Is there a complete gap above band 4 of a square lattice with plane group p4?

An atom in the infinite continuum has H = −∇² + V with

V = 0.5 (cos x + cos y) + 0.8 cos x cos y + 0.3 [cos(2x + y) + cos(x − 2y)].

Lengths are in units of a/2π and energies of (2πħ/a)²/2m, for a square of side a. Reciprocal vectors G = (h, j) have integer entries, and |G|² = h² + j². Bound Δ = min E₅(k) − max E₄(k), over the whole Brillouin zone of the primitive cell.

Bounds are rounded outwards (lower ones down, upper ones up), and squared distances are rounded up. Percentages and bounds on Δ come from the printed numbers, unless marked “before rounding” or “by slope”.

Term by term V ≥ −(0.5×2 + 0.8×1 + 0.3×2) = −2.4, and subdividing the cell proves V ≥ v = −0.869. Treated as separate oscillators (uncertified), the wells give Δ ≈ 0.0090.

well at (in units of π) | per primitive cell | V | curvatures κ | quanta √(2κ) | lowest level
(0.16, 0.80) | 4 | −0.869 | 0.703, 2.06 | 1.19, 2.03 | 0.741
(1, 1) | 1 | −0.800 | 1.20, 1.20 | 1.55, 1.55 | 0.750

Symmetry and time reversal leave 1/4 of the zone, a triangle with corners Γ = (0, 0), M = (1/2, 1/2) and M′ = (1/2, −1/2), where |k|² ≤ 1/2. Plane waves up to a cutoff give upper bounds. On the rest H(k) ≥ d(G) = (|G| − |k|max)² − 0.869. If every d exceeds 2.2, subtracting Σ V|G⟩⟨G|V/(d − 2.2) over them (Schur) gives a lower matrix, whose levels below 2.2 are lower bounds at every k. Where a coarse search puts the edges, the two matrices give:

G² up to | waves | least d | E₄ at (1/5, −1/5) | E₅ at Γ
2 | 9 | (√4 − 0.707)² − 0.869 ≈ 0.8 | ≤ 1.216, no lower bound | ≤ 1.018, no lower bound
5 | 21 | (√8 − 0.707)² − 0.869 ≈ 3.6 | [1.138, 1.160] | [1.0024, 1.0121]
13 | 45 | (√16 − 0.707)² − 0.869 ≈ 10.0 | [1.153675, 1.153764] | [1.008813, 1.008824]
29 | 97 | (√32 − 0.707)² − 0.869 ≈ 23.6 | [1.153711, 1.153713] | [1.008817, 1.008818]

With 97 waves, the symmetry points and corners show that Δ ≤ 1.009 − 1.019 = −0.01:

k | levels for V = 0 | lower bands, roughly | E₄ | E₅
Γ | 0, 1 (×4) | −0.19, 0.56, 0.90 | [0.896, 0.897] | [1.008, 1.009]
X = (1/2, 0) | 1/4 (×2), 5/4 (×4) | −0.05, 0.17, 0.85 | [1.019, 1.020] | [1.326, 1.327]
M | 1/2 (×4), 5/2 (×8) | 0.17, 0.22, 0.22 | [0.907, 0.908] | [2.134, 2.135]

In between, use that H(k) − |k|² is affine in k. Cut the domain into six cells and freeze the four lowest states of each centre. Their top Ritz value is at least E₄ and convex in k, so the corners prove E₄ ≤ 1.364:

corners | top Ritz value there
Γ, (1/4, 1/4), (1/4, 0) | 0.958, 1.364, 0.970
Γ, (1/2, 0), (1/4, −1/4) | 1.014, 1.122, 1.317
(1/4, −1/4), (1/2, 0), M′ | 1.159, 1.345, 0.958
(1/4, 0), (1/4, 1/4), (3/8, 1/8) | 1.000, 1.338, 1.179
(1/4, 0), (3/8, 1/8), (1/2, 0) | 0.977, 1.182, 1.045
(1/4, 1/4), M, (1/2, 0) | 1.175, 0.938, 1.360

For E₅, cut the domain afresh, and in each cell add to the lower matrix a large multiple of the projector on the centre's four lowest states. That has rank four, so the least eigenvalue μ is still at most E₅. For any point c, μ − |k − c|² is concave in k, so its least value at the corners bounds the whole cell. With rounded entries this gives E₅ ≥ 0.936:

corners | μ there | c | squared distance to c | least difference
Γ, (1/4, 0), (1/4, −1/4) | 0.936, 1.315, 1.272 | Γ | 0, 0.063, 0.125 | 0.936
Γ, (1/4, 1/4), (1/4, 0) | 0.946, 1.164, 1.307 | Γ | 0, 0.125, 0.063 | 0.946
(1/4, −1/4), (1/2, 0), M′ | 1.400, 1.018, 2.126 | (1/2, 0) | 0.125, 0, 0.250 | 1.018
(1/4, 0), (1/4, 1/4), (1/2, 0) | 1.327, 1.168, 1.303 | (1/4, 1/4) | 0.063, 0, 0.125 | 1.168
(1/4, 0), (1/2, 0), (1/4, −1/4) | 1.337, 1.241, 1.357 | (0.49, −0.01) | 0.058, 0.001, 0.116 | 1.240
(1/4, 1/4), M, (1/2, 0) | 1.401, 2.130, 1.001 | (1/2, 0) | 0.125, 0.250, 0 | 1.001

Conversely, E₄ ≥ 1.17574464 at about (0.279, 0.167), found by the bisection below, and E₅ ≤ 1.00881780 at Γ, so Δ ≤ −0.16692684. The slack is the distance to that, as a share of its size. Now bisect the worst cell repeatedly, each half keeping its parent's bound if that is better. Here the corner values and distances aren't rounded. For comparison, the last column uses only that √(E + 0.869) has slope at most 1 in k, with at least as many cells.

cells | max E₄ ≤ | min E₅ ≥ | Δ ≥ | slack | time | Δ ≥, by slope
1 + 1 | 2.202 | 0.521 | −1.681 | 907% | 14 ms | −2.608
6 + 6 | 1.364 | 0.936 | −0.428 | 156% | 0.1 s | −1.130
24 + 24 | 1.193 | 1.006 | −0.187 | 12% | 0.4 s | −0.540
100 + 100 | 1.17602 | 1.00881 | −0.16721 | 0.17% | 1.6 s | −0.261
400 + 100 | 1.17574473 | 1.00881773 | −0.16692700 | 9.6×10⁻⁵% | 3.1 s | −0.191

So −0.16692700 ≤ Δ ≤ −0.16692684, and the bands overlap. Before rounding, the cutoff's uncertainty in the two levels behind the upper bound makes up 94% of this interval. Discarding the cells whose bounds rule them out puts the maximum within 0.002 of (0.279, 0.167) and the minimum within 0.00013 of Γ, up to symmetry, so the overlap is indirect. The symmetry points and corners alone overestimate Δ by at least 1.008 − 1.02 + 0.1669 = 0.1549.

The same proof at other depths gives:

V scaled by | max E₄ | min E₅ | Δ
0.5 | [1.285, 1.286] | [1.102, 1.103] | [−0.184, −0.182]
1 | [1.17574464, 1.17574473] | [1.00881773, 1.00881780] | [−0.16692700, −0.16692684]
1.5 | [1.048, 1.049] | [0.818, 0.819] | [−0.231, −0.229]
2 | [0.909, 0.910] | [0.652, 0.654] | [−0.258, −0.255]